Lower bounds from smaller clusters, for charges (−1, −3, +3, +1) of masses (3, 2, 1, 1)

Four point charges move in continuous three-dimensional space, with H = Σ pᵢ²/2mᵢ + Σᵢ<ⱼ qᵢqⱼ/rᵢⱼ and ħ = 1. Particles 1 to 4 have charges −1, −3, +3, +1 and masses 3, 2, 1, 1. E is the bottom of the spectrum, at zero total momentum. Labels such as 13 name groups of particles. Bound E by splitting H.

Bounds are rounded outwards (lower ones down, upper ones up). Gaps, and percentages of them, come from the printed numbers.

If H is split into pieces, E is at least the sum of their ground energies. An attraction −g/r with kinetic energy νk²/2, where the momentum k is conjugate to the separation, has the ground energy −g²/(2ν). An isolated pair has ν = 1/mᵢ + 1/mⱼ:
attracting pairs | g | ν | energy alone
13 | 3 | 4/3 | −3.375
14 | 1 | 4/3 | −0.375
23 | 9 | 1.5 | −27
24 | 3 | 1.5 | −3

Drop the repulsions (12, 34) and divide each particle's kinetic energy equally among its attractions. Rounded down, the pairs get ν₁₃ = ν₁₄ = 2/3; ν₂₃ = ν₂₄ = 0.75, so E ≥ −½[9/(2/3) + 1/(2/3) + 81/0.75 + 9/0.75] = −67.500. Better, particle 1 gives all to 13; 2 gives all to 23; 3 gives 0.13 to 13 and 0.87 to 23; 4 gives 0.25 to 14 and 0.75 to 24. Then ν₁₃ = 0.4633; ν₁₄ = 0.25; ν₂₃ = 1.37; ν₂₄ = 0.75, and E ≥ −½[9/0.4633 + 1/0.25 + 81/1.37 + 9/0.75] ≥ −47.275.

At zero total momentum p₁ can be eliminated, and any combination Σcₙpₙ with cⱼ − cᵢ = 1 (and c₁ = 0) is conjugate to the separation of i and j. A semidefinite program picks
k₁₃ = 0.79p₂ + p₃ + 0.54p₄, ν₁₃ = 0.799
k₁₄ = 0.28p₂ + 0.26p₃ + p₄, ν₁₄ = 0.382
k₂₃ = −0.42p₂ + 0.58p₃ − 0.1p₄, ν₂₃ = 1.454
k₂₄ = −0.2p₂ − 0.13p₃ + 0.8p₄, ν₂₄ = 1.09
To three decimals, Σνk² is 0.829p₂² + 1.332p₃² + 1.327p₄² + 0.666p₂·p₃ + 0.669p₂·p₄ + 0.666p₃·p₄, and twice the kinetic energy is 0.833p₂² + 1.333p₃² + 1.333p₄² + 0.667p₂·p₃ + 0.667p₂·p₄ + 0.667p₃·p₄. Unrounded, the latter minus the former is positive semidefinite. So E ≥ −½[9/0.799 + 1/0.382 + 81/1.454 + 9/1.09] ≥ −38.924.

A triple can also keep part of a repulsion. Each takes a positive part of the kinetic form, which fixes its three ν (rounded here, with their shares of the isolated values; the rest of each is spent in triples that lack that pair). Its energy is at least inf (hφ)/φ for its Hamiltonian h and any φ > 0 (Barta). Here log φ is a polynomial of 255 terms in compactified distances, and Bernstein expansions verify the infimum. With optimized shares:
134: potential −0.06/r₁₃ − 0.48/r₁₄ + 0.06/r₃₄, with ν₁₃ = 0.09925 (7.4%), ν₁₄ = 0.64000 (48%), ν₃₄ = 0.33941 (17%). Its pair 14 alone would have −0.1800, and the triple is above −0.1811.
234: potential −4.41/r₂₃ − 2.97/r₂₄ + 2.94/r₃₄, with ν₂₃ = 0.7350 (49%), ν₂₄ = 0.6490 (43%), ν₃₄ = 0.3848 (19%). Its pair 23 alone would have −13.23, and the triple is above −13.2729.
123: potential −2.94/r₁₃ − 4.59/r₂₃ + 2.97/r₁₂, with ν₁₃ = 0.8197 (61%), ν₂₃ = 0.7650 (51%), ν₁₂ = 0.0556 (6.7%). Its pair 23 alone would have −13.77, and the triple is above −13.8133.
124: potential −0.52/r₁₄ − 0.03/r₂₄ + 0.03/r₁₂, with ν₁₄ = 0.6933 (52%), ν₂₄ = 0.4560 (30%), ν₁₂ = 0.0294 (3.5%). Its pair 14 alone would have −0.1950, and the triple is above −0.1955.
So E ≥ −0.1811 − 13.2729 − 13.8133 − 0.1955 ≥ −27.463.

From above, the separately calculated fragments 14 + 23 give E ≤ −27.375, which 200 correlated Gaussians don't improve. Relative to that energy:
pieces | E ≥ | gap | seconds
pairs, equal shares | −67.500 | 147% | –
pairs, tuned shares | −47.275 | 73% | –
pairs, mixed momenta | −38.924 | 42% | 0.03
triples | −27.463 | 0.32% | 71
Thus −27.463 ≤ E ≤ −27.375, from the row for triples. Triples close 99% of the gap that pairs leave.

The rest is uncertified. The triples' own trial energies add up to −27.378, so up to about 97% of their gap comes from bounding them, and the rest from the splitting. With the repulsions dropped, the best triples would give about −38.2. The last column is the loss, relative to |E|, of the best splitting without that triple and its copies.
triple | loss without it
134 | under 0.5%
234 | 12%
123 | 20%
124 | under 0.5%